Two-dimensional OHe⁹⁺ at a bond length of 0.25: a lower bound from the local energy, built term by term

An electron moves in the xz plane around two fixed nuclei on the z axis: A, of charge 8, at z = −0.125, and B, of charge 2, at z = 0.125. Its distances are a from A and b from B. E is the ground-state energy. In atomic units, without the constant Coulomb energy between A and B,
  H = −∇²/2 + V, with V = −8/a − 2/b.
A large variational calculation gives E ≈ −136.287 (computed), and the continuum starts at 0. The task is to prove a lower bound without a basis set.

Use the elliptic coordinates λ = 4(a + b) and μ = 4(a − b), and let p = λ² − μ², so that λ ≥ 1, −1 ≤ μ ≤ 1 and V = 48μ/p − 80λ/p. The lowest state is unique and has no nodes, so it is a function of λ and μ. With Δ = ∇²,
  |∇λ|² = 64(λ² − 1)/p, |∇μ|² = 64(1 − μ²)/p, ∇λ·∇μ = 0, Δλ = 64λ/p, Δμ = −64μ/p.

The local energy of φ = exp(−S) is
  W = Hφ/φ = V + ΔS/2 − |∇S|²/2.
For any state ψ of this form, integration by parts gives ⟨ψ|H − W|ψ⟩ = ∫|∇ψ − ψ∇φ/φ|²/2 ≥ 0, so E ≥ inf W (Barta's inequality). Here S must be finite inside the region. It may have cusps, but no kink across a line, which would add a delta function to W. W is concave in the coefficients of S, so optimizing them is a convex problem with one constraint for each configuration, and only a few constraints are active. Adding a multiple of f to S changes W at the rate Δf/2 − ∇S·∇f. It can raise the best bound by at most its coefficient times the sum of these rates, weighted by the active constraints' Lagrange multipliers. Limits are for ε → 0⁺. Where W diverges, the constraint is that its leading coefficient is not negative, and the rates are those of that coefficient. The rates use the printed coefficients. Multipliers and optimized values are only computed. The multipliers add up to 1, apart from those where W diverges, and negligible ones are left out. “Proved” means that W ≥ the bound, with its denominators cleared, was verified rigorously for all configurations by Bernstein subdivision. Proved bounds are rounded down, and the gaps and their percentages come from the bounds and E as printed.

Start with S = αλ + βμ, for which
  W = −32α²(λ² − 1)/p − 32β²(1 − μ²)/p + 16(2α − 5)λ/p + 16(3 − 2β)μ/p.
With β = 1.5 and α = 2.5, E ≥ −200 is proved, which leaves a gap of 64 to the computed E.
At the optimum, the active constraints are:
  (1) λ = 1.5, μ = 1 (on the axis, 0.063 from B): W = −32α² + 38.4α − 25.6β − 57.6, multiplier 1
  (2) λ = 1, μ = ε − 1 (at A): εW → 16α + 16β − 64, multiplier 4.6
  (3) λ = 1 + ε, μ = 1 (at B): εW → 16α − 16β − 16, multiplier 3
Constraint (1) lies on μ = 1, where
  W = −32α² + 16(3 − 2β)/(λ² − 1) + 16(2α − 5)λ/(λ² − 1).

Each new term comes from a scan of simple ones, with constants sized from the variational wave function. Every candidate in turn is added, with all the coefficients roughly optimized, and one is picked by how much of the gap it closes, with a penalty for a long Δf. The other candidates shown are sampled afterwards, favouring those that gain, but leaving out any that beat it or nearly tie. Pairs of the candidates shown are tried too, though some may be skipped. A pair is kept only if it looks clearly better than those tried that include the term picked and have no tiny coefficient. The search also tries dropping a term that it added earlier, or changing any constant in it. These tries are reported only when they are adopted.

Round 1. About 50 candidates are tried for a term γf, including these:
  f = ln(1.5 + μ), Δf = (64(μ² − 1)/(1.5 + μ)² − 64μ/(1.5 + μ))/p.
  f = μ/(0.5 + λ), Δf = (−64μ/(0.5 + λ) − 64λμ/(0.5 + λ)² + 128μ(λ² − 1)/(0.5 + λ)³)/p.
  f = 1/(1.5 + μ), Δf = (64μ/(1.5 + μ)² + 128(1 − μ²)/(1.5 + μ)³)/p.
  f = ln(1.5 − μ), Δf = (64μ/(1.5 − μ) − 64(1 − μ²)/(1.5 − μ)²)/p.
With all the coefficients optimized again:
  f | rates at (1), (2), (3) | weighted sum | best γ | bound
  ln(1.5 + μ) | −10, 32, −6.4 | 120 | 0.50 | −157
  μ/(0.5 + λ) | 26, 18, −18 | 55 | no gain (meaning under about 1% of what is left to gain)
  1/(1.5 + μ) | 4.1, −64, 2.6 | −280 | −0.19 | −165
  ln(1.5 − μ) | 51, −6.4, 32 | 120 | 0.63 | −138
Keep ln(1.5 − μ), so that S = αλ + βμ + γ ln(1.5 − μ).
With γ = 0.63, β = 2.24 and α = 2.02, E ≥ −137.52 is proved, which leaves a gap of 1.2.
At the optimum, the active constraints are:
  (1) λ = 1.131, μ = −0.89 (0.030 from A): multiplier 0.98
  (2) λ = 1.132, μ = 0.94 (0.024 from B): multiplier 0.02

Round 2. About 45 candidates are tried for a term δf, including these:
  f = μ⁴/λ², Δf = 384(2μ²/λ² − μ⁴/λ⁴ − 2μ⁴/λ²)/p.
  f = λ/(1 + λ), Δf = −64(λ − 2)/((1 + λ)²(λ² − μ²)).
  f = 1/(1.5 + μ).
  f = μ³, Δf = 192(2μ − 3μ³)/p.
  f = μ/λ, Δf = −128μ/(λ³p).
With all the coefficients optimized again:
  f | rates at (1), (2) | weighted sum | best δ | bound
  μ⁴/λ² | 130, −110 | 130 | 0.0032 | −137.16
  λ/(1 + λ) | −3.7, −4.8 | −3.7 | −0.10 | −137.15
  1/(1.5 + μ) | 110, 17 | 110 | 0.0048 | −137.13
  μ³ | −62, −200 | −65 | −0.010 | −136.89
  μ/λ | −18, −56 | −19 | −0.012 | −137.33
Keep μ³, so that S = αλ + βμ + γ ln(1.5 − μ) + δμ³.
With δ = −0.01, γ = 0.65, β = 2.2777 and α = 2.016, E ≥ −136.91 is proved, which leaves a gap of 0.62.
At the optimum, the active constraints are:
  (1) λ = 1.133, μ = −0.69 (0.055 from A): multiplier 0.671
  (2) λ = 1.13, μ = −1 (on the axis, 0.016 from A): multiplier 0.32
  (3) λ = 1.131, μ = 0.92 (0.026 from B): multiplier 0.009
Constraint (2) lies on μ = −1, where
  W = −32α² + 16(10β − 4γ + 30δ − 15)/(5(λ² − 1)) + 16(2α − 5)λ/(λ² − 1).

Round 3. About 45 candidates are tried for a term ηf, including these:
  f = μ⁴, Δf = 256(3μ² − 4μ⁴)/p.
  f = μ/(0.5 + λ).
  f = ln(1 + λ), Δf = (64λ/(1 + λ) − 64(λ² − 1)/(1 + λ)²)/p.
  f = λμ², Δf = 64λ(2 − 3μ²)/p.
  f = 1/(1.5 + μ).
  f = λ/(3 + λ), Δf = (64λ/(3 + λ) + 64(2 − 3λ²)/(3 + λ)² + 128(λ³ − λ)/(3 + λ)³)/p.
  f = ln(0.3 + λ² − μ²), Δf = (256(λ² − μ² − λ⁴ + μ⁴)/(0.3 + λ² − μ²)² − 256(1 − λ² − μ²)/(0.3 + λ² − μ²))/p.
With all the coefficients optimized again:
  f | rates at (1), (2), (3) | weighted sum | best η | bound
  μ⁴ | 190, −460, −180 | −21 | −0.0087 | −136.74
  μ/(0.5 + λ) | −37, 57, −49 | −7.0 | −0.017 | −136.82
  ln(1 + λ) | −2.7, −6.3, −4.4 | −3.9 | −0.098 | −136.51
  λμ² | 132, −260, −169 | 3.9 | no gain
  1/(1.5 + μ) | 160, −460, 18 | −40 | −0.0033 | −136.81
  λ/(3 + λ) | −1.0, −2.5, −1.7 | −1.5 | −0.24 | −136.53
  ln(0.3 + λ² − μ²) | −170, 27, −6.4 | −110 | −0.00050 | −136.85
Keep ln(1 + λ), so that S = αλ + βμ + γ ln(1.5 − μ) + δμ³ + η ln(1 + λ).
With η = −0.098, δ = −0.01, γ = 0.642, β = 2.272 and α = 2.064, E ≥ −136.52 is proved, which leaves a gap of 0.23.
At the optimum, the active constraints are:
  (1) λ = 1.35, μ = −1 (on the axis, 0.044 from A): multiplier 0.527
  (2) λ = 1, μ = −0.69 (between A and B, 0.039 from A): multiplier 0.42
  (3) λ = 1.34, μ = −0.7 (0.080 from A): multiplier 0.05
  (4) λ = 1, μ = 0.92 (between A and B, 0.010 from B): multiplier 0.003
  (5) λ = 1, μ = ε − 1 (at A): εW → 16α + 16β − 6.4γ + 48δ + 8η − 64, multiplier 1.1
Constraint (2) lies on λ = 1, where
  W = 192δμ + 16(2α + η − 5)/(1 − μ²) + 16(3 − 2β)μ/(1 − μ²) − 96δμ³/(1 − μ²) + 64γμ/((1 − μ²)(3 − 2μ)) − 128γ/(3 − 2μ)² − 32(β + 3δμ² − 2γ/(3 − 2μ))².

Round 4. About 35 candidates are tried for a term ζf, including these:
  f = 1/λ², Δf = 128(2/λ² − 3/λ⁴)/p.
  f = 1/(1.5 + μ).
  f = ln(1.1 + μ), Δf = (64(μ² − 1)/(1.1 + μ)² − 64μ/(1.1 + μ))/p.
  f = ln(2 + μ²), Δf = (128(1 − 2μ²)/(2 + μ²) + 256(μ⁴ − μ²)/(2 + μ²)²)/p.
  f = ln(1.2 + μ), Δf = (64(μ² − 1)/(1.2 + μ)² − 64μ/(1.2 + μ))/p.
  f = μ²/λ, Δf = 64(2/λ − 2μ²/λ³ − 3μ²/λ)/p.
With all the coefficients optimized again:
  f | rates at (1), (2), (3), (4), (5) | weighted sum | best ζ | bound
  1/λ² | 120, −120, 75, −420, −32 | −20 | no gain
  1/(1.5 + μ) | −160, 250, 99, 50, −64 | −45 | −0.0031 | −136.425
  ln(1.1 + μ) | 390, −390, −160, −140, 160 | 210 | 0.00045 | −136.460
  ln(2 + μ²) | −25.9, 62.5, 24.1, −162, −10.7 | 1.5 | 0.13 | −136.313
  ln(1.2 + μ) | 190, −290, −110, −130, 80 | 60 | 0.0018 | −136.441
  μ²/λ | 11, 150, 73, −600, −48 | 18 | no gain
Keep ln(2 + μ²), so that S = αλ + βμ + γ ln(1.5 − μ) + δμ³ + η ln(1 + λ) + ζ ln(2 + μ²).
With ζ = 0.126, η = −0.098, δ = −0.0108, γ = 0.8506, β = 2.44345 and α = 2.0622, E ≥ −136.315 is proved, which leaves a gap of 0.028.
At the optimum, the active constraints are:
  (1) λ = 1.35, μ = −1 (on the axis, 0.044 from A): multiplier 0.552
  (2) λ = 1, μ = −0.76 (between A and B, 0.030 from A): multiplier 0.38
  (3) λ = 1, μ = 0 (between A and B, in the midplane): multiplier 0.06
  (4) λ = 1.342, μ = 0.81 (0.067 from B): multiplier 0.008
  (5) λ = 1, μ = ε − 1 (at A): εW → 16α + 16β − 6.4γ + 48δ − 32ζ/3 + 8η − 64, multiplier 0.79

Round 5. About 30 candidates are tried for a term κf, including these:
  f = ln(0.2 + μ²), Δf = (128(1 − 2μ²)/(0.2 + μ²) + 256(μ⁴ − μ²)/(0.2 + μ²)²)/p.
  f = μ²/(0.5 + μ²), Δf = (128(1 − 2μ²)/(0.5 + μ²) + 128(6μ⁴ − 5μ²)/(0.5 + μ²)² + 512(μ⁴ − μ⁶)/(0.5 + μ²)³)/p.
  f = ln(1.3 − μ²), Δf = (128(2μ² − 1)/(1.3 − μ²) + 256(μ⁴ − μ²)/(1.3 − μ²)²)/p.
  f = ln(3 + λ² − μ²), Δf = (256(λ² − μ² − λ⁴ + μ⁴)/(3 + λ² − μ²)² − 256(1 − λ² − μ²)/(3 + λ² − μ²))/p.
  f = 1/(1.5 + μ).
  f = μ²/(3 + λ), Δf = (128(1 − 2μ²)/(3 + λ) − 64λμ²/(3 + λ)² + 128μ²(λ² − 1)/(3 + λ)³)/p.
With all the coefficients optimized again:
  f | rates at (1), (2), (3), (4), (5) | weighted sum | best κ | bound
  ln(0.2 + μ²) | −64.8, 94.4, 320, −101, −26.7 | −2.6 | no gain
  μ²/(0.5 + μ²) | −17, 13, 130, −38, −7.1 | −2.6 | −0.00064 | −136.3125
  ln(1.3 − μ²) | 260, −370, −49, 28, 110 | 87 | 0.00015 | −136.3046
  ln(3 + λ² − μ²) | −33, −11, 0, −21, 21 | −6.0 | no gain
  1/(1.5 + μ) | −156, 284, 72.3, 10.4, −64 | −24 | −0.00058 | −136.3023
  μ²/(3 + λ) | −13, 39, 16, −11, −9 | 1.4 | no gain
Keep 1/(1.5 + μ), so that S = αλ + βμ + γ ln(1.5 − μ) + δμ³ + η ln(1 + λ) + ζ ln(2 + μ²) + κ/(1.5 + μ).
With κ = −0.0006, ζ = 0.115, η = −0.098, δ = −0.01175, γ = 0.8294, β = 2.42822 and α = 2.0621, E ≥ −136.3029 is proved, which leaves a gap of 0.016.

In all, S = 2.0621λ + 2.42822μ + 0.8294 ln(1.5 − μ) − 0.01175μ³ − 0.098 ln(1 + λ) + 0.115 ln(2 + μ²) − 0.0006/(1.5 + μ)
gives E ≥ −136.3029. The gap is 0.025% of the first one, and 0.012% of the binding energy. Optimized, all the terms give −136.3023, and leaving out one that was added earlier would give:
  without ln(1.5 − μ): −137.44
  without μ³: −136.51
  without ln(1 + λ): −136.69
  without ln(2 + μ²): −136.425